Ground-state bootstrap of a loop of three Josephson junctions

Superconducting islands 1 and 2 and the ground, 0, are joined by the junctions 1–0, 1–2 (area 0.5) and 2–0. A junction of the default area, 1, has capacitance C and Josephson energy 1, in units of e²/2C. A further capacitance C joins each of 1–0 and 2–0. H = 4nᵀc⁻¹n + V, where c is the capacitance matrix in units of C, nⱼ = −i ∂/∂φⱼ counts Cooper pairs, with no cut-off, and
  V = −cos φ₁ − cos φ₂ − 0.5 cos(φ₁ − φ₂).
Bound the ground energy E₀ on both sides.

Bounds, including derived ones, are rounded outwards (lower ones down, upper ones up). Gaps and growth factors come from the printed numbers, and keep two significant digits.

Here c = [2.5, −0.5; −0.5, 2.5], so the charging energy is (5n₁² + 2n₁n₂ + 5n₂²)/3. The ground state is invariant under (φ₁, φ₂) → (−φ₁, −φ₂) and (φ₁, φ₂) → (φ₂, φ₁). For an angle θ, write i[H, θ] = 2κm with [θ, m] = i, and V′ = i[m, V]. The stationarity of m sin tθ is the recursion 2κt⟨m cos tθ m⟩ = ⟨V′ sin tθ⟩ − ½κt³⟨cos tθ⟩. For instance, at t = 1:
  θ = φ₁: κ = 5/3, m = n₁ + 0.2n₂, V′ = sin φ₁ + 0.2 sin φ₂ + 0.4 sin(φ₁ − φ₂)
    ⟨m cos θ m⟩ = 0.15 − 0.25⟨cos φ₁⟩ + 0.06⟨cos φ₂⟩ − 0.15⟨cos 2φ₁⟩ − 0.03⟨cos(φ₁ + φ₂)⟩ + 0.03⟨cos(φ₁ − φ₂)⟩ − 0.06⟨cos(2φ₁ − φ₂)⟩
  θ = φ₁ − φ₂: κ = 8/3, m = 0.5n₁ − 0.5n₂, V′ = 0.5 sin φ₁ − 0.5 sin φ₂ + 0.5 sin(φ₁ − φ₂)
    ⟨m cos θ m⟩ = (3 + 3⟨cos φ₁⟩ + 3⟨cos φ₂⟩ − 16⟨cos(φ₁ − φ₂)⟩ − 3⟨cos(2φ₁ − φ₂)⟩ − 3⟨cos(φ₁ − 2φ₂)⟩ − 3⟨cos(2φ₁ − 2φ₂)⟩)/64

For a real periodic F, H is the local energy ε = (H exp F)/exp F plus a positive form in the operators ∂ⱼ − ∂ⱼF. Take
  F = 0.41 cos φ₁ + 0.41 cos φ₂ + 0.14 cos(φ₁ − φ₂)
  ∂₁F = −0.41 sin φ₁ − 0.14 sin(φ₁ − φ₂)
  ∂₂F = −0.41 sin φ₂ + 0.14 sin(φ₁ − φ₂)
  ε = (−18378 − 23592 cos φ₁ − 23592 cos φ₂ + 8405 cos 2φ₁ + 3362 cos(φ₁ + φ₂) − 10962 cos(φ₁ − φ₂) + 8405 cos 2φ₂ + 4592 cos(2φ₁ − φ₂) + 4592 cos(φ₁ − 2φ₂) + 1568 cos(2φ₁ − 2φ₂))/60000
A sum of squares proves ε ≥ −0.95, so E₀ ≥ −0.95. With more harmonics,
  F = 0.47 cos φ₁ + 0.47 cos φ₂ − 0.01 cos 2φ₁ + 0.22 cos(φ₁ − φ₂) − 0.01 cos 2φ₂ − 0.02 cos(2φ₁ − φ₂) − 0.02 cos(φ₁ − 2φ₂)
  ε = (−26170 − 19348 cos φ₁ − 19348 cos φ₂ + 7609 cos 2φ₁ + 5002 cos(φ₁ + φ₂) + 4166 cos(φ₁ − φ₂) + 7609 cos 2φ₂ − 940 cos 3φ₁ − 212 cos(2φ₁ + φ₂) + 60 cos(2φ₁ − φ₂) − 212 cos(φ₁ + 2φ₂) + 60 cos(φ₁ − 2φ₂) − 940 cos 3φ₂ + 20 cos 4φ₁ − 2044 cos(3φ₁ − φ₂) + 8 cos(2φ₁ + 2φ₂) + 2736 cos(2φ₁ − 2φ₂) − 2044 cos(φ₁ − 3φ₂) + 20 cos 4φ₂ + 72 cos(4φ₁ − φ₂) − 1032 cos(3φ₁ − 2φ₂) − 1032 cos(2φ₁ − 3φ₂) + 72 cos(φ₁ − 4φ₂) + 84 cos(4φ₁ − 2φ₂) + 120 cos(3φ₁ − 3φ₂) + 84 cos(2φ₁ − 4φ₂))/60000
Now ε ≥ −0.84, so E₀ ≥ −0.84.

At level L, an operator O combines products of up to L of V's exponentials, and of up to L − 1 with one nⱼ. Every state has ⟨O†O⟩ ≥ 0, and the ground state is stationary and has ⟨O†[H, O]⟩ ≥ 0 too. The least and greatest ⟨H⟩ that they allow bound E₀, by exactly checked semidefinite duals. The gap is from the lower bound to the best trial energy, relative to the energy gained from V, −E₀ ≈ 0.691.

L | operators | lower, from ⟨O†O⟩ alone | lower | upper | gap | seconds
1 | 9 | −0.949 | −0.839 | none | 0.21 | 0.1
2 | 33 | −0.718 | −0.69223 | −0.170 | 0.0011 | 0.3
3 | 75 | −0.6938 | −0.69148335 | −0.443 | 7.1×10⁻⁷ | 2

Trial states give E₀ ≤ −0.656 (a product state) and E₀ ≤ −0.69148286 (all |nⱼ| ≤ 15). The bootstrap's upper bound can't pass about −0.55, the ground energy with n shifted by (0.5, 0.5), whose commutators are the same. With constraints left out at level 2:

restriction | lower | distance from the best trial energy grows by
only multiples of one term's angle | −0.6939 | ×3.2
⟨O†[H, O]⟩ ≥ 0 only at level 1, stationarity kept | −0.715 | ×31
no product of two exponentials | −0.727 | ×48
no new operator uses φ₁ or φ₂ | −0.790 | ×130
no new operator uses φ₁ − φ₂ | −0.702 | ×14

The constraints bound other means too. The last two columns are uncertified.

mean of | certified at level 2, with ⟨H⟩ ≤ the trial energy | an optimum of ⟨O†O⟩ ≥ 0 at level 1 | product state
cos φ₁ | [0.536, 0.554] | 0.61 | 0.54
cos(φ₁ − φ₂) | [0.386, 0.408] | 0.48 | 0.29
n₁² | [0.179, 0.194] | 0.16 | 0.17
n₁n₂ | [−0.0414, −0.0362] | −0.033 | 0 within 10⁻⁴

O = −sin φ₁ − sin φ₂ has zero mean, ⟨O[H, O]⟩ ≤ 2.098 and ⟨O²⟩ ≥ 1.024, so E₁ − E₀ ≤ 2.049 (diagonalization gives 1.845). With a flux phase of π/2 on junction 1–2 instead, level 2 and a trial state put E₀ in [−0.58180, −0.58137], higher by at least 0.109. With a flux phase of π on junction 1–2 instead, level 2 and a trial state put E₀ in [−0.45148, −0.45127], higher by at least 0.240. Second-order perturbation theory gives −0.6469, which is provably too high. The harmonic approximation min V + ½Σω, with min V ≈ −2.5 and ω ≈ 2, 2.309, gives −0.3455, which is provably too high.